Raising a lower bound a few pairs of Majorana operators at a time: one Cu–C σ bond and one unpaired electron of CuCH₂

CuCH₂. Bond lengths in Å: Cu–C 1.76. We keep 3 electrons in 3 localized ROHF/def2-SVP orbitals of the doublet, and freeze the other 34. Filled in the mean field: 1 = σ(Cu–C). Half filled: 2 = p(C). Empty: 3 = σ*(Cu–C).

Let a_p and b_p remove an up and a down electron from orbital p, and E_pq = a_p†a_q + b_p†b_q. Then H = Σ h_pq E_pq + ½ Σ (pq|rs) (E_pq E_rs − δ_qr E_ps) is defined by these rounded integrals, with h_pq = h_qp and (pq|rs) = (qp|rs) = (rs|pq). Any others are set to zero. That can drop small repulsion integrals, apart from their mean field, which we add to h. With that and the rounding, this H is only a model of the active space. Energies are in millihartree.
h11 = −1459, h22 = −1154, h33 = −742, h13 = 220
(11|11) = 548, (11|22) = 448, (11|33) = 345, (22|22) = 501, (22|33) = 291, (33|33) = 312
(12|12) = 51, (13|13) = 75, (23|23) = 11
(11|13) = −120, (22|13) = −107, (33|13) = −27
(12|23) = −14

Number the spin orbitals so that c_p = a_p and c_(p+3) = b_p. Take the Majorana operators x_j = c_j† + c_j and w_j = c_j† − c_j, the second without its usual factor of i, to keep everything real. They all anticommute, and x_j† = x_j, w_j† = −w_j, x_j² = 1 and w_j² = −1. The occupation of spin orbital j is (1 − x_j w_j)/2. Then H is this sum:
−1999.25 + 227.5 x1w1 − 23.25 x1w3 + 23.25 w1x3 + 97.75 x2w2 − 3.5 x3w3 + 227.5 x4w4 − 23.25 x4w6 + 23.25 w4x6 + 97.75 x5w5 − 3.5 x6w6 + 99.25 x1w1x2w2 + 67.5 x1w1x3w3 + 137 x1w1x4w4 − 30 x1w1x4w6 + 30 x1w1w4x6 + 112 x1w1x5w5 + 86.25 x1w1x6w6 − 23.25 x1x2w2w3 + 12.75 x1w2x4w5 − 12.75 x1w2w4x5 − 3.5 x1w2x5w6 + 3.5 x1w2w5x6 − 30 x1w3x4w4 + 18.75 x1w3x4w6 − 18.75 x1w3w4x6 − 26.75 x1w3x5w5 − 6.75 x1w3x6w6 + 23.25 w1x2w2x3 − 12.75 w1x2x4w5 + 12.75 w1x2w4x5 + 3.5 w1x2x5w6 − 3.5 w1x2w5x6 + 30 w1x3x4w4 − 18.75 w1x3x4w6 + 18.75 w1x3w4x6 + 26.75 w1x3x5w5 + 6.75 w1x3x6w6 + 70 x2w2x3w3 + 112 x2w2x4w4 − 26.75 x2w2x4w6 + 26.75 x2w2w4x6 + 125.25 x2w2x5w5 + 72.75 x2w2x6w6 − 3.5 x2w3x4w5 + 3.5 x2w3w4x5 + 2.75 x2w3x5w6 − 2.75 x2w3w5x6 + 3.5 w2x3x4w5 − 3.5 w2x3w4x5 − 2.75 w2x3x5w6 + 2.75 w2x3w5x6 + 86.25 x3w3x4w4 − 6.75 x3w3x4w6 + 6.75 x3w3w4x6 + 72.75 x3w3x5w5 + 78 x3w3x6w6 + 99.25 x4w4x5w5 + 67.5 x4w4x6w6 − 23.25 x4x5w5w6 + 23.25 w4x5w5x6 + 70 x5w5x6w6

E₀ is the lowest energy of this finite-basis H for N↑ = 2 up and N↓ = 1 down electrons. ⟨H⟩ is linear in the moments, the expectation values of products of Majorana operators. As H is real, we can take the state to be real. Then products that are minus their own adjoint have moment zero, and so do those that change N↑ by an odd number. Minimizing ⟨H⟩ over all values of the moments that meet a chosen set of necessary conditions is a semidefinite program, and gives a lower bound (the moment or sum-of-squares hierarchy, or bootstrap).

The conditions that we impose are:
- Box bounds: every moment is within ±1.
- The square O†O has ⟨O†O⟩ ≥ 0 for every real combination O of the operators in a chosen basis, so that their moment matrix ⟨A†B⟩ is positive semidefinite. The basis can hold 1 and any product of two Majorana operators. The matrix has two blocks: mixed, for those that change N↑ by one, and same-spin, for the others. A moment enters the program when it first appears in H or in a condition, so a larger basis can bring new unknowns. So we test a candidate on the known part of its matrix, leaving out the operators whose products with it are new moments.
- Sum rules: ⟨(2N↑ − 4)P⟩ = ⟨(2N↓ − 2)P⟩ = 0 for every operator P that the basis can hold, where 2N↑ = 3 − x1w1 − x2w2 − x3w3 and 2N↓ = 3 − x4w4 − x5w5 − x6w6.

This H is small enough to diagonalize, so we do that first. To make a trial state, we take the main kets of the exact lowest state, and optimize and round their amplitudes. This trial state, which we don't normalize, gives an upper bound. Its kets give the occupations of the spin orbitals, whose creators stand in that order.
ψ = 200|110100⟩ + 17|011001⟩ + 9|101010⟩ + 8|110001⟩
Its energy is U ≈ −2686.317, and its correlation energy, counted from its first ket, is 7.3. By the gap we mean U minus the lower bound, and by a gain or loss a rise or fall of the lower bound. We also use E₀ to judge our progress and decide when to stop.

We start with these operators in the basis:
Block same-spin: 1, x1w1, x2w2, x3w3, x4w4, x5w5, x6w6
The bound is then −3030.

At each step we look for single operators or small groups that would rule out the current minimizer, and shortlist them, mainly by cheap estimates that use ψ. We try each candidate by solving again, and keep the one that raises the bound most per operator. Those that we show or work through are picked afterwards: the winner, and a sample that favours large gains and violations. Choices are made before rounding, and ties or very near ties are broken arbitrarily. Gains, losses and computed bounds follow from the rounded gaps, so a very small gain or loss shows as zero. Moments, matrix entries, weights and other diagnostics are each rounded from unrounded values, so they can disagree in the last digits, or show as zero when small. Numbers are computed in floating point unless they are called proved. Proved bounds are rounded outwards, and the windows between them come from the printed numbers, as do percentages. By the minimizer we mean the optimal moments, taken near their analytic centre if they aren't unique.

The dual solution is a certificate: it writes ⟨H⟩ as the bound plus nonnegative terms, such as weighted squares. A term's slack is its value in ψ, so the slacks add up to the gap and show where the bound, or ψ, falls short. In a tight certificate, an operator's square can therefore have a large weight only if the operator nearly annihilates ψ. A certificate's split into squares isn't unique, so squares that we quote in different places can come from different splits.

Step 1. The gap is 344. We try 22 candidates.
Terms with most slack, taking at most one from each block: 22(1 + ⟨x3w3x4w6⟩) has 20; 22(1 − ⟨x3w3w4x6⟩) has 20; 19(1 + ⟨x1w3x4w6⟩) has 16.
The off-diagonal moments that lower the minimizer's energy most, relative to ψ, are ⟨x1w3x4w4⟩ = 1 (0.01 in ψ; coefficient −30 in ⟨H⟩, counting every term with this moment), ⟨w1x3x4w4⟩ = −1 (−0.01 in ψ; coefficient 30 in ⟨H⟩), ⟨x1w1x4w6⟩ = 1 (0.08 in ψ; coefficient −30 in ⟨H⟩) and ⟨x1w1w4x6⟩ = −1 (−0.08 in ψ; coefficient 30 in ⟨H⟩).
As a check, we then solve for each operator not yet in block same-spin, with these gains: x1x2 → 0; x1w2 → 0; x1x3 → 47; x1w3 → 74; w1x2 → 0; w1w2 → 0; w1x3 → 74; w1w3 → 47; x2x3 → 0; x2w3 → 0; w2x3 → 0; w2w3 → 0; x4x5 → 0; x4w5 → 0; x4x6 → 35; x4w6 → 61; w4x5 → 0; w4w5 → 0; w4x6 → 61; w4w6 → 35; x5x6 → 0; x5w6 → 0; w5x6 → 0; w5w6 → 0.
The best of these is also the best of our candidates. We keep x1w3. The new certificate has x1w3 in the square of x1w1 − 0.77 x6w6 − 0.24 x1w3 + 2.05 + …, with weight 55.

In tables, O combines the new operators, and perhaps some already in the basis, so that its square has a negative average at the minimizer.

Step 2. The gap is 270.1. We try 22 candidates, and show 9.
The minimizer has ⟨x4w6⟩ = 1 (−0.08 in ψ; coefficient −23.25 in ⟨H⟩), ⟨x1w1x4w6⟩ = 1 (0.08 in ψ; coefficient −30 in ⟨H⟩) and ⟨x1w1⟩ = −0.99. For O = x1x4 − x1w6 − w1w6,
⟨O†O⟩ = 3 − 2⟨x4w6⟩ − 2⟨x1w1x4w6⟩ + 2⟨x1w1⟩ = 3.00 − 2.00 − 2.00 − 1.98 = −2.98, against 1.0 in ψ.
Adding x1x4, x1w6 and w1w6 would constrain ⟨x4w6⟩ and ⟨x1w1x4w6⟩, whose box-bound terms have slack 10 + 2 = 12. They gain 6.5.
Other candidates:
add | O | ⟨O†O⟩ | in ψ | gain
w1x3 | x4w4 + 0.7 w1x3 + 0.7 | −0.94 | 0.59 | 20.4
x4w6 | x1w1 − x4w6 + 1 | −3.0 | 1.0 | 65.7
w4x6 | x1w1 + w4x6 + 1 | −3.0 | 1.0 | 65.7
x3x4, w3x4, w3w6 | x3x4 − w3x4 + w3w6 | −3.0 | 1.0 | 45.8
x3w4, x3x6, w3w4 | x3w4 − x3x6 − w3w4 | −3.0 | 1.0 | 45.8
x3w4, x3x6, w3x6 | x3w4 − x3x6 + w3x6 | −3.0 | 1.0 | 45.8
x3x6, w3w4, w3x6 | x3x6 + w3w4 − w3x6 | −3.0 | 1.0 | 45.8
x3w6, w3x4, w3w6 | x3w6 + w3x4 − w3w6 | −3.0 | 1.0 | 45.8
We keep x4w6.

Step 3. The gap is 204.4. We try 22 candidates, and show 8.
Terms with most slack: 20(1 − ⟨w1x3x6w6⟩) has 20; the square of x6w6 + 0.71 x3w3 + 0.66 x1w3 − 2.27 + … with weight 23 has 20.
(a) The minimizer has ⟨w1x3x4w4⟩ = −1 (−0.01 in ψ; coefficient 30 in ⟨H⟩), ⟨w1x3x4w6⟩ = 1 (0.17 in ψ; coefficient −18.75 in ⟨H⟩), ⟨w1x3⟩ = −0.03, ⟨x4w4⟩ = −1.00 and ⟨x4w6⟩ = −0.03. For O = w1x3 + x4w4 − 0.6 x4w6 + 0.6,
⟨O†O⟩ = 2.72 + 2⟨w1x3x4w4⟩ − 1.2⟨w1x3x4w6⟩ + 1.2⟨w1x3⟩ + 1.2⟨x4w4⟩ − 0.72⟨x4w6⟩ = 2.72 − 2.00 − 1.20 − 0.04 − 1.20 + 0.02 = −1.70, against 1.4 in ψ.
Adding w1x3 would constrain ⟨w1x3x6w6⟩, ⟨w1x3x4w6⟩ and ⟨w1x3x4w4⟩, whose box-bound terms have slack 20 + 16 + 3 = 39. It gains 20.8.
(b) The minimizer has ⟨x1w1w4x6⟩ = −1 (−0.08 in ψ; coefficient 30 in ⟨H⟩) and ⟨x1w3w4x6⟩ = 1 (0.17 in ψ; coefficient −18.75 in ⟨H⟩). For O = w4x6 + 0.7 x1w1 − 0.7 x1w3,
⟨O†O⟩ = 1.98 + 1.4⟨x1w1w4x6⟩ − 1.4⟨x1w3w4x6⟩ = 1.98 − 1.40 − 1.40 = −0.82, against 1.6 in ψ.
Adding w4x6 would constrain ⟨x3w3w4x6⟩, ⟨x1w3w4x6⟩ and ⟨x1w1w4x6⟩, whose box-bound terms have slack 18 + 16 + 3 = 37. It gains 20.8.
Gains from other candidates: w1w3 → 14.1; x1x4, x1w4 and w2x5 → 11.9; x1x4, w1x4 and w2w5 → 12.0; x1x4, x2w5 and w2w5 → 11.4; x1x5, x1w5 and w2x4 → 12.1; x1x5, w1x5 and w2w4 → 12.0.
We keep w1x3. The new certificate has w1x3 in the square of w1x3 − 0.7 x6w6 − 0.66 x4w6 + 0.94 + …, with weight 14, and its cross terms with w1x3 supply all of the coefficient −18.75 of ⟨w1x3x4w6⟩ in ⟨H⟩.

Step 4. The gap is 183.6. We try 22 candidates, and show 7.
(a) The minimizer has ⟨x1w3x4w6⟩ = −0.98 (−0.17 in ψ; coefficient 18.75 in ⟨H⟩) and ⟨x3w3⟩ = 1.00. For O = x1w3 − 0.7 x1x3 + 0.7 x4w6,
⟨O†O⟩ = 1.98 − 1.4⟨x3w3⟩ + 1.4⟨x1w3x4w6⟩ = 1.98 − 1.40 − 1.37 = −0.79, against 0.37 in ψ.
Adding x1x3 gains 35.2.
(b) The minimizer has ⟨x1w2w4x5⟩ = 1 (0.00 in ψ; coefficient −12.75 in ⟨H⟩) and ⟨x1w1⟩ = −1.00. For O = x1w4 + 0.7 w1w4 + 0.7 w2x5,
⟨O†O⟩ = 1.98 + 1.4⟨x1w1⟩ − 1.4⟨x1w2w4x5⟩ = 1.98 − 1.40 − 1.40 = −0.82, against 0.60 in ψ.
Adding x1w4, w1w4 and w2x5 would constrain ⟨x1w2w4x5⟩, whose box-bound term has slack 13. They gain 11.6.
Gains from other candidates: w1w3 → 35.2; x4x6 → 29.5; w4x6 → 18.6; x1x5, x1w5 and w2x4 → 12.1; x1w5, w1w5 and w2x4 → 11.6.
We keep x1x3. To see why x1x3 and w1x3 go together, note that x1x3|110100⟩ = −w1x3|110100⟩. So this ket of ψ is annihilated by x1x3 + w1x3. Its square averages to 0.029 in ψ, against 1.0 for x1x3 alone. The new certificate has x1x3 in the square of x1x3 − 0.55 x3w3 + 0.52 w1x3 + 0.99 + …, with weight 67.

Step 5. The gap is 148.4. We try 22 candidates, and show 9.
Terms with most slack: 20(1 − ⟨x3w3w4x6⟩) has 18; 19(1 − ⟨x1w3w4x6⟩) has 16; 19(1 + ⟨w1x3w4x6⟩) has 16.
Off the diagonal, the energy is lowered most by ⟨x1w1w4x6⟩ = −1 (−0.08 in ψ; coefficient 30 in ⟨H⟩), ⟨x1w3w4x6⟩ = 1 (0.17 in ψ; coefficient −18.75 in ⟨H⟩) and ⟨w1x3w4x6⟩ = −1 (−0.17 in ψ; coefficient 18.75 in ⟨H⟩).
The minimizer has ⟨x1w2w4x5⟩ = 1 (0.00 in ψ; coefficient −12.75 in ⟨H⟩), ⟨w1x2w4x5⟩ = −1 (0.00 in ψ; coefficient 12.75 in ⟨H⟩) and ⟨x1w1x2w2⟩ = 0.98. For O = x1w2 − w1x2 − w4x5,
⟨O†O⟩ = 3 − 2⟨x1w1x2w2⟩ − 2⟨x1w2w4x5⟩ + 2⟨w1x2w4x5⟩ = 3.00 − 1.96 − 2.00 − 2.00 = −2.96, against 1.0 in ψ.
Adding x1w2, w1x2 and w4x5 would bring in 4 new moments, and constrain ⟨x1w2w4x5⟩ and ⟨w1x2w4x5⟩, whose box-bound terms have slack 13 + 13 = 26. They gain 21.4, though none of them helps alone.
Other candidates:
add | O | ⟨O†O⟩ | in ψ | gain
x1w2, x5w6, w5x6 | x1w2 − x5w6 + w5x6 | −3.0 | 1.0 | 6.8
w1x2, w1w2, x4w5 | w1x2 + 0.7 w1w2 − 0.7 x4w5 | −0.82 | 0.59 | 8.8
w2x3, x5w6, w5x6 | w2x3 − x5w6 + w5x6 | −3.0 | 1.1 | 5.4
x4x6 | x4x6 − x4w6 − 0.8 x3w3 + 0.8 | −0.14 | 0.058 | 2.2
w4x6 | w4x6 + 0.6 x1w1 − 0.6 x1w3 + 0.5 x4w6 | −1.3 | 0.83 | 44.3
x1x4, w2x5, w2w5 | w2w5 + 0.7 x1x4 − 0.7 w2x5 | −0.82 | 0.59 | 11.7
x1x5, x1w5, w2x4 | x1w5 − 0.7 x1x5 + 0.7 w2x4 | −0.82 | 0.59 | 11.7
x1x5, x1w5, w2w4 | x1x5 − 0.7 x1w5 + 0.7 w2w4 | −0.82 | 0.59 | 11.7
We keep w4x6. The new certificate has w4x6 in the square of x1x3 − 0.63 x3w3 + 0.59 w1x3 + 0.42 w4x6 + 0.62 + …, with weight 38, and its cross terms with w4x6 supply all of the coefficient 18.75 of ⟨w1x3w4x6⟩ in ⟨H⟩.

Step 6. The gap is 104.1. We try 22 candidates, and show 7.
Off the diagonal, the energy is lowered most by ⟨x1w2x4w5⟩ = −1 (0.00 in ψ; coefficient 12.75 in ⟨H⟩), ⟨x1w2w4x5⟩ = 1 (0.00 in ψ; coefficient −12.75 in ⟨H⟩), ⟨w1x2x4w5⟩ = 1 (0.00 in ψ; coefficient −12.75 in ⟨H⟩) and ⟨w1x2w4x5⟩ = −1 (0.00 in ψ; coefficient 12.75 in ⟨H⟩).
add | O | ⟨O†O⟩ | in ψ | gain
x1w2, x5w6, w5x6 | x1w2 − x5w6 + w5x6 | −3.0 | 1.0 | 6.4
w1x2, x5w6, w5x6 | w1x2 + x5w6 − w5x6 | −3.0 | 1.0 | 6.4
w2x3, x5w6, w5x6 | w2x3 − x5w6 + w5x6 | −3.0 | 1.1 | 5.1
x4x6 | x4w6 − 0.9 x4x6 − 0.3 x1w1 + 0.3 x1w3 | −0.23 | 0.073 | 11.5
w4w6 | x4w6 + 0.9 w4w6 − 0.3 x1w1 + 0.3 x1w3 | −0.23 | 0.080 | 11.5
x1w4, w2x5, w2w5 | w2x5 + 0.7 x1w4 − 0.7 w2w5 | −0.82 | 0.59 | 11.8
x1x5, x2w4, w2w4 | w2w4 + 0.7 x1x5 + 0.7 x2w4 | −0.82 | 0.59 | 8.5
We keep x4x6. Note that x4x6|110100⟩ = x4w6|110100⟩. So this ket of ψ is annihilated by x4x6 − x4w6. Its square averages to 0.035 in ψ, against 1.0 for x4x6 alone. The new certificate has x4x6 in the square of x4x6 − 0.79 x4w6 − 0.32 x6w6 + 0.61 + …, with weight 68.

Step 7. The gap is 92.6. We try 22 candidates, and show 8.
add | O | ⟨O†O⟩ | in ψ | gain
x1x2, x1w2, x4w5 | x1w2 + 0.7 x1x2 + 0.7 x4w5 | −0.82 | 0.59 | 11.5
x1x2, x1w2, x5w6 | x1w2 + 0.7 x1x2 − 0.7 x5w6 | −0.82 | 0.58 | 3.4
x1w2, w1x2, x4w5 | x1w2 − w1x2 + x4w5 | −2.9 | 1.0 | 22.1
x1w2, w1x2, w4x5 | x1w2 − w1x2 − w4x5 | −2.9 | 1.0 | 22.1
x1w2, x4x5, x4w5 | x4w5 + 0.7 x1w2 − 0.7 x4x5 | −0.82 | 0.59 | 11.9
x1w2, x5w6, w5w6 | x5w6 − 0.7 x1w2 − 0.7 w5w6 | −0.82 | 0.58 | 3.4
x1w4, w2x5, w2w5 | w2x5 + 0.7 x1w4 − 0.7 w2w5 | −0.82 | 0.59 | 11.9
x1x5, x1w5, w2w4 | x1x5 − 0.7 x1w5 + 0.7 w2w4 | −0.82 | 0.59 | 11.9
We keep x1w2, w1x2 and x4w5. Note that x1w2|110100⟩ = w1x2|110100⟩. So this ket of ψ is annihilated by x1w2 − w1x2. Its square averages to 0.037 in ψ, against 1.0 for x1w2 alone. The new certificate has x1w2 in the square of x1w2 − w1x2 + 0.29 x4w5, with weight 22, and its cross terms with x1w2 supply all of the coefficient 12.75 of ⟨x1w2x4w5⟩ in ⟨H⟩.

Step 8. The gap is 70.5. We try 22 candidates, and show 10.
(a) The minimizer has ⟨x1w2w4x5⟩ = 1 (0.00 in ψ; coefficient −12.75 in ⟨H⟩), ⟨w1x2w4x5⟩ = −1 (0.00 in ψ; coefficient 12.75 in ⟨H⟩) and ⟨x1w1x2w2⟩ = 0.96. For O = x1w2 − w1x2 − w4x5,
⟨O†O⟩ = 3 − 2⟨x1w1x2w2⟩ − 2⟨x1w2w4x5⟩ + 2⟨w1x2w4x5⟩ = 3.00 − 1.92 − 2.00 − 2.00 = −2.92, against 1.0 in ψ.
Adding w4x5 would bring in the new moments ⟨x1w3w4x5⟩ and ⟨w1x3w4x5⟩, and constrain ⟨x1w2w4x5⟩ and ⟨w1x2w4x5⟩, whose box-bound terms have slack 13 + 13 = 26. It gains 21.6.
(b) The minimizer has ⟨x5w5⟩ = 1. For O = w2x5 + 0.7 x1w4 − 0.7 w2w5,
⟨O†O⟩ = 1.98 − 1.4⟨x1w2w4x5⟩ − 1.4⟨x5w5⟩ = 1.98 − 1.40 − 1.40 = −0.82, against 0.59 in ψ.
Adding x1w4, w2x5 and w2w5 would constrain ⟨x1w2w4x5⟩, whose box-bound term has slack 13. They gain 11.7.
Gains from other candidates: x2w3, x5w6 and w5x6 → 21.3; w2x3 → 2.0; w2x3, w4x5 and x5w6 → 33.9; w4x5, x5w6 and w5x6 → 35.7; w4x5 and w5x6 → 28.5; w4w5 → 2.5; x5w6 → 6.9; x5w6 and w5x6 → 14.0.
We keep w4x5. The new certificate has w4x5 in the square of x1w2 − w1x2 + 0.18 x4w5 − 0.18 w4x5, with weight 35, and its cross terms with w4x5 supply all of the coefficient −12.75 of ⟨x1w2w4x5⟩ in ⟨H⟩.

Step 9. The gap is 48.9. We try 23 candidates, and show 6.
Terms with most slack: the square of x1w2 − w1x2 + 0.18 x4w5 − 0.18 w4x5 with weight 35 has 6; 3.5(1 − ⟨x1w2x5w6⟩) has 3.5; 3.5(1 + ⟨x1w2w5x6⟩) has 3.5.
Off the diagonal, the energy is lowered most by ⟨x1w2x5w6⟩ = 1 (0.01 in ψ; coefficient −3.5 in ⟨H⟩), ⟨x1w2w5x6⟩ = −1 (−0.01 in ψ; coefficient 3.5 in ⟨H⟩) and ⟨w1x2x5w6⟩ = −1 (−0.01 in ψ; coefficient 3.5 in ⟨H⟩).
add | O | ⟨O†O⟩ | in ψ | gain
x2w3, x5w6, w5x6 | x5w6 − w5x6 − 0.8 x1w2 + 0.8 x2w3 | −5.0 | 1.3 | 23.2
w2x3 | w4x5 − 0.9 w2x3 − 0.8 x1w2 + 0.8 w1x2 | −0.49 | 1.7 | 4.0
x5w6 | x1w2 − w1x2 − x5w6 | −2.9 | 1.0 | 6.9
x5w6, w5x6 | x1w2 − w1x2 − x5w6 + w5x6 | −7.8 | 0.02 | 14.1
w5x6 | x1w2 − w1x2 + w5x6 | −2.9 | 1.0 | 6.9
x1x6, w2x5, w2w5 | w2w5 − 0.7 x1x6 − 0.7 w2x5 | −0.82 | 0.58 | 3.2
We keep x2w3, x5w6 and w5x6. The new certificate has x2w3 in the square of x1w2 − w1x2 − 0.31 x2w3 + 0.19 w5x6 + …, with weight 23, and its cross terms with x2w3 supply all of the coefficient −2.75 of ⟨x2w3w5x6⟩ in ⟨H⟩.

Step 10. The gap is 25.67. We try 22 candidates, and show 8.
Terms with most slack: the square of x1w2 − w1x2 − 0.27 x2w3 + 0.23 x4w5 + … with weight 27 has 8; 3.5(1 + ⟨w2x3x4w5⟩) has 3.2.
Off the diagonal, the energy is lowered most by ⟨w2x3x4w5⟩ = −1 (−0.09 in ψ; coefficient 3.5 in ⟨H⟩), ⟨w2x3w4x5⟩ = 1 (0.09 in ψ; coefficient −3.5 in ⟨H⟩) and ⟨w2x3x5w6⟩ = 1 (0.00 in ψ; coefficient −2.75 in ⟨H⟩).
add | O | ⟨O†O⟩ | in ψ | gain
x1x2 | x1x2 + x1w2 − 0.3 w4x5 − 0.2 x2w3 | −0.042 | 0.13 | 0.11
w2x3 | w2x3 − x5w6 + w5x6 | −2.9 | 1.1 | 6.63
x4x5 | x4w5 − 0.8 x4x5 − 0.6 x2w3 | −0.43 | 0.30 | 8.83
w4w5 | w4x5 − 0.8 w4w5 + 0.6 x2w3 | −0.43 | 0.30 | 8.83
x2x4, w2x4, x3w5 | w2x4 + 0.7 x2x4 − 0.7 x3w5 | −0.82 | 0.46 | 2.94
x2x5, w2x5, x3w4 | w2x5 + 0.7 x2x5 − 0.7 x3w4 | −0.82 | 0.46 | 2.94
w2x5, w2w5, x3x4 | w2w5 − 0.7 w2x5 − 0.7 x3x4 | −0.82 | 0.46 | 3.32
w2x5, w2w5, x3w4 | w2x5 − 0.7 w2w5 − 0.7 x3w4 | −0.82 | 0.46 | 3.32
We keep x4x5. Note that x4x5|110100⟩ = x4w5|110100⟩. So this ket of ψ is annihilated by x4x5 − x4w5. Its square averages to 0.008 in ψ, against 1.0 for x4x5 alone. The new certificate has x4x5 in the square of x4x5 − 0.54 x4w5 + 0.49 w4x5 + 0.21 x5w6 + …, with weight 32, and its cross terms with x4x5 supply −13 of the coefficient −23.25 of ⟨x4w6⟩ in ⟨H⟩.

Step 11. The gap is 16.84. We try 22 candidates, and show 8.
Off the diagonal, the energy is lowered most by ⟨w2x3x4w5⟩ = −1 (−0.09 in ψ; coefficient 3.5 in ⟨H⟩), ⟨w2x3w4x5⟩ = 1 (0.09 in ψ; coefficient −3.5 in ⟨H⟩) and ⟨w2x3x5w6⟩ = 1 (0.00 in ψ; coefficient −2.75 in ⟨H⟩).
add | O | ⟨O†O⟩ | in ψ | gain
w2x3 | w2x3 − x5w6 + w5x6 | −2.9 | 1.1 | 11.37
w2w3 | x2w3 + 0.9 w2w3 + 0.9 x5w6 − 0.8 w5x6 | −0.37 | 0.070 | 0.62
w5w6 | x5w6 − w5w6 + 0.2 x2w3 | −0.048 | 0.049 | 0.07
x2x4, w2x4, x3w5 | w2x4 + 0.7 x2x4 − 0.7 x3w5 | −0.82 | 0.46 | 3.32
x2w4, w2w4, x3x5 | w2w4 + 0.7 x2w4 − 0.7 x3x5 | −0.82 | 0.46 | 3.32
x2x5, w2x5, x3w4 | w2x5 + 0.7 x2x5 − 0.7 x3w4 | −0.82 | 0.46 | 3.32
w2x4, x3w5, w3w5 | x3w5 − 0.7 w2x4 − 0.7 w3w5 | −0.77 | 0.48 | 2.53
w2x5, w2w5, x3w4 | w2x5 − 0.7 w2w5 − 0.7 x3w4 | −0.82 | 0.46 | 3.30
We keep w2x3.

If a square averages to −v at the minimizer, forcing it up to zero should raise the bound by about kv²/2, where k is its stiffness. A new operator often gains more than that, since it allows other squares too. One extra solve gives the stiffness of every square: 1/k = gᵀ(∇²Φ)⁻¹g, where g is the gradient of that average with respect to the independent moments, and Φ = −μ Σ log det is the interior-point solver's barrier, summed over the blocks and scalar inequalities, at the central path's point with μ = gap/200. These estimates can be a poor guide, so we leave them out at steps where box bounds account for much of the gap, and out of a step's table, or its set of worked examples, if that has an estimate far above the gap.

Step 12. The gap is 5.47. We try 21 candidates, and show 8.
Terms with most slack: the square of x4x6 + 0.95 x1x3 − 0.76 x6w6 + 1.68 + … with weight 24 has 3.2.
Off the diagonal, the energy is lowered most by ⟨x1w3w4x6⟩ = 0.28 (0.17 in ψ; coefficient −18.75 in ⟨H⟩), ⟨w1x3x4w6⟩ = 0.28 (0.17 in ψ; coefficient −18.75 in ⟨H⟩), ⟨x1w3x4w6⟩ = −0.28 (−0.17 in ψ; coefficient 18.75 in ⟨H⟩) and ⟨w1x3w4x6⟩ = −0.28 (−0.17 in ψ; coefficient 18.75 in ⟨H⟩).
add | lowest eigenvector of the enlarged matrix | eigenvalue −v | eigenvector's square in ψ | k | kv²/2 | gain
x2x3 | 0.6 x2x3 − 0.4 x5w6 + 0.4 w2x3 + 0.4 w5x6 + … | −0.15 | 0.024 | 120 | 1.4 | 0.97
w2w3 | 0.6 w2w3 + 0.4 x5w6 + 0.4 x2w3 − 0.4 w5x6 + … | −0.15 | 0.024 | 120 | 1.4 | 0.97
w4w5 | 0.7 w4x5 − 0.5 w4w5 − 0.3 x1w2 + 0.3 w1x2 + … | −0.033 | 0.011 | 2100 | 1.1 | 0.82
x2w4, w2w4, w3x5 | 0.7 x2w4 + 0.7 w2w4 − 0.1 w3x5 | −0.012 | 0.0026 | 1100 | 0.08 | 0.12
x2x5, x2w5, w3w4 | 0.7 x2x5 − 0.7 x2w5 − 0.1 w3w4 | −0.010 | 0.0027 | 1200 | 0.06 | 0.07
x2x5, w2x5, x3w4 | 0.7 w2x5 + 0.7 x2x5 − 0.1 x3w4 | −0.012 | 0.0026 | 1100 | 0.08 | 0.12
x2x5, w2x5, w3w4 | 0.7 x2x5 + 0.7 w2x5 − 0.1 w3w4 | −0.012 | 0.0026 | 1100 | 0.08 | 0.12
w2x5, w2w5, x3w6 | 0.7 w2x5 − 0.7 w2w5 + 0.2 x3w6 | −0.026 | 0.032 | 22 | 0.01 | 0.00
We keep x2x3. Note that x2x3|110100⟩ = −w2x3|110100⟩. So this ket of ψ is annihilated by x2x3 + w2x3. Its square averages to 0.008 in ψ, against 1.0 for x2x3 alone. The new certificate has x2x3 in the square of x2x3 + 0.84 w2x3 − 0.18 x2w3 − 0.17 x5w6 + …, with weight 14.

Step 13. The gap is 4.50. We try 9 candidates, and show 6.
add | eigenvector | −v | in ψ | k | kv²/2 | gain
x1x2 | 0.7 x1w2 − 0.4 w4x5 + 0.4 x1x2 − 0.4 x4w5 + … | −0.0067 | 0.011 | 36 | <0.01 | 0.01
w1w2 | 0.7 w1x2 + 0.4 w4x5 + 0.4 w1w2 + 0.4 x4w5 + … | −0.0067 | 0.011 | 38 | <0.01 | 0.01
w1w3 | 0.7 x1w3 + 0.5 w1w3 − 0.4 w4x6 − 0.3 x4w6 + … | −0.0055 | 0.0059 | 2900 | 0.04 | 0.11
w4w5 | 0.7 w4x5 − 0.5 w4w5 − 0.4 x1w2 + 0.4 w1x2 + … | −0.027 | 0.0068 | 3200 | 1.2 | 0.64
x5x6 | 0.5 x5x6 − 0.4 w5x6 + 0.4 x1w2 − 0.4 w1x2 + … | −0.030 | 0.016 | 23 | 0.01 | 0.03
w5w6 | 0.5 w5w6 + 0.4 x1w2 − 0.4 w1x2 − 0.4 x5w6 + … | −0.029 | 0.0079 | 49 | 0.02 | 0.04
We keep w4w5. The new certificate has w4w5 in the square of w4x5 − w4w5 − 0.66 x4x5 − 0.04 w5x6 + …, with weight 62, and its cross terms with w4w5 supply 4.9 of the coefficient 23.25 of ⟨w4x6⟩ in ⟨H⟩.

Step 14. The gap is 3.86. We try 7 candidates, and show 4.
Terms with most slack: the square of x4x6 + 0.84 x1x3 − 0.78 x6w6 + 1.68 + … with weight 25 has 2.9.
Off the diagonal, the energy is lowered most by ⟨x1w3w4x6⟩ = 0.27 (0.17 in ψ; coefficient −18.75 in ⟨H⟩), ⟨w1x3x4w6⟩ = 0.25 (0.17 in ψ; coefficient −18.75 in ⟨H⟩), ⟨x1w3x4w6⟩ = −0.25 (−0.17 in ψ; coefficient 18.75 in ⟨H⟩) and ⟨w1x3w4x6⟩ = −0.25 (−0.17 in ψ; coefficient 18.75 in ⟨H⟩).
Gains from some candidates: w1w2 → 0.00; w2w3 → 0.11; w4w6 → 0.17; x5x6 → 0.00.
A larger group can help where its members can't. So when progress is slow, we may also add many of a block's operators at once, and repeatedly drop those that the certificate needs least. Of the groups along the way that are small enough for one step (never over 14) and keep over 15% of the gain that the pruning starts with, we take the one that gains most per operator. Blocks that lack fewer than four operators are left out. A dash means that the operators added gain too little to be worth pruning, or that pruning left no such group.
block | missing operators | gain from all | group left by pruning | its gain | per operator
same-spin | 7 | 0.34 | – | – | –
mixed | 36 | 3.86 | x1w4, w1w4, x3x6, x3w6, w3x6, w3w6 | 3.03 | 0.51
We keep x1w4, w1w4, x3x6, x3w6, w3x6 and w3w6.

Step 15. The gap is 0.827. We try 23 candidates, and show 9.
Terms with most slack: the square of x1x3 + 0.87 x3w3 + 0.57 x1w1 + 0.55 w1x3 + … with weight 30 has 0.33.
The minimizer has ⟨x1w1x4w4⟩ = 0.951 (0.99 in ψ), ⟨x1w1⟩ = −0.9829, ⟨x4w4⟩ = −0.967, ⟨x1x3x4x6⟩ = −0.181 and ⟨w1x3w4x6⟩ = −0.181. For O = x1w4 + 0.7 w1w4 + 0.37 x1x4 + 0.2 x3x6,
⟨O†O⟩ = 1.6669 + 1.4⟨x1w1⟩ + 0.74⟨x4w4⟩ + 0.518⟨x1w1x4w4⟩ + 0.28⟨w1x3w4x6⟩ + 0.148⟨x1x3x4x6⟩ = 1.6669 − 1.3761 − 0.7156 + 0.4926 − 0.0507 − 0.0268 = −0.0097, against 0.0051 in ψ.
Adding x1x4 would give the enlarged matrix the lowest eigenvalue −0.0076, whose eigenvector's square has stiffness 9800, which suggests a gain of 0.28. It gains 0.407.
Gains from other candidates: x1x2 and w1w2 → 0.001; w2w3 → 0.050; w4w6 → 0.247; x1x4 and w1x4 → 0.604; x1x6 and x1w6 → 0.410; w1x4 → 0.336; x3x4 → 0.046; x3w4 → 0.103.
We keep x1x4.

Steps 16 and 17, showing only what we keep:
step | gap | add | O | ⟨O†O⟩ | in ψ | gain
16 | 0.420 | w1x4 | x1x4 + x1w4 + w1x4 + w1w4 + 0.3 x3x6 | −0.029 | 0.0025 | 0.197
17 | 0.223 | w4w6 | w4x6 − 0.9 w4w6 − 0.7 x3w3 − 0.63 x4w4 − 0.17 x1w3 | −0.0058 | 0.0012 | 0.075

With 26 operators added, the bound is −2686.465 and the gap is 0.148. We stop here to keep the program small.

Gains from completing one block: same-spin → 0.114; mixed → 0.145.
Putting every allowed operator into the basis would leave a gap of 0.003.

A cheaper search takes the candidate with the highest score per operator at each step, without trying the others. Let −v be the lowest eigenvalue that the candidate's block would have at the minimizer, and s the average in ψ of that eigenvector's square. From the same start, each score picks up to 13 operators, and stops sooner if it finds no candidate that fits. These are its picks, and the gap after each:
By the violation v: x1w3 → 270.1; x4w6 → 204.4; w1x3 → 183.6; w4x6 → 165.0; x1x3 → 104.1; x1w2, x5w6 and w5x6 → 97.7; w1x2 → 90.3; x2w3 → 85.1; x4w5 → 61.7; w2x3 → 54.4; w4x5 → 31.6.
By the relative violation v/(v + s): x1w3 → 270.1; w1w3 → 269.2; w1x3 → 243.8; x4w6 → 148.4; x4x6 → 146.2; w4x6 → 92.6; x1w2, w1x2 and x5w6 → 86.5; w5w6 → 85.6; w5x6 → 78.8; x5x6 → 78.6; x4w5 → 56.4.
By their product v²/(v + s): x1w3 → 270.1; x4w6 → 204.4; w4x6 → 183.6; w1x3 → 165.0; x4x6 → 103.9; x1w2, w1x2 and x5w6 → 97.2; w5x6 → 90.0; x4w5 → 65.8; w4x5 → 43.1; x2w3 → 36.6; w2x3 → 31.1.
The search above left 25.67 after 13 operators.

The sum-of-squares certificate for the conditions that we chose, rounded to rational numbers and verified in exact arithmetic, proves E₀ ≥ −2686.465. These are some of its main squares:
weight | operator | slack
87 | x4w5 − x4x5 − 0.71 w4w5 + 0.7 w4x5 + … | 0.006
87 | w4x6 − 0.98 w4w6 − 0.72 x4x6 + 0.71 x4w6 + … | 0.0004
44 | w4x5 − 0.99 w4w5 − 0.25 x1w2 + 0.25 w1x2 + … | 0.034
43 | x1x3 + 0.76 w1x3 − 0.46 x6w6 − 0.34 x4w6 + … | 0.030
38 | x4w6 − 0.96 x4x6 + 0.55 x3w3 + 0.49 x4w4 + … | 0.003
20 | w3x6 − 0.98 w3w6 + 0.98 x3w6 − 0.97 x3x6 + … | 0.001

With the trial state, we have proved −2686.465 ≤ E₀ ≤ −2686.316, a window of 0.149, or 2.0% of ψ's correlation energy. Our earlier diagonalization gave E₀ ≈ −2686.319, so the lower bound is off by 0.146 and the upper by 0.003.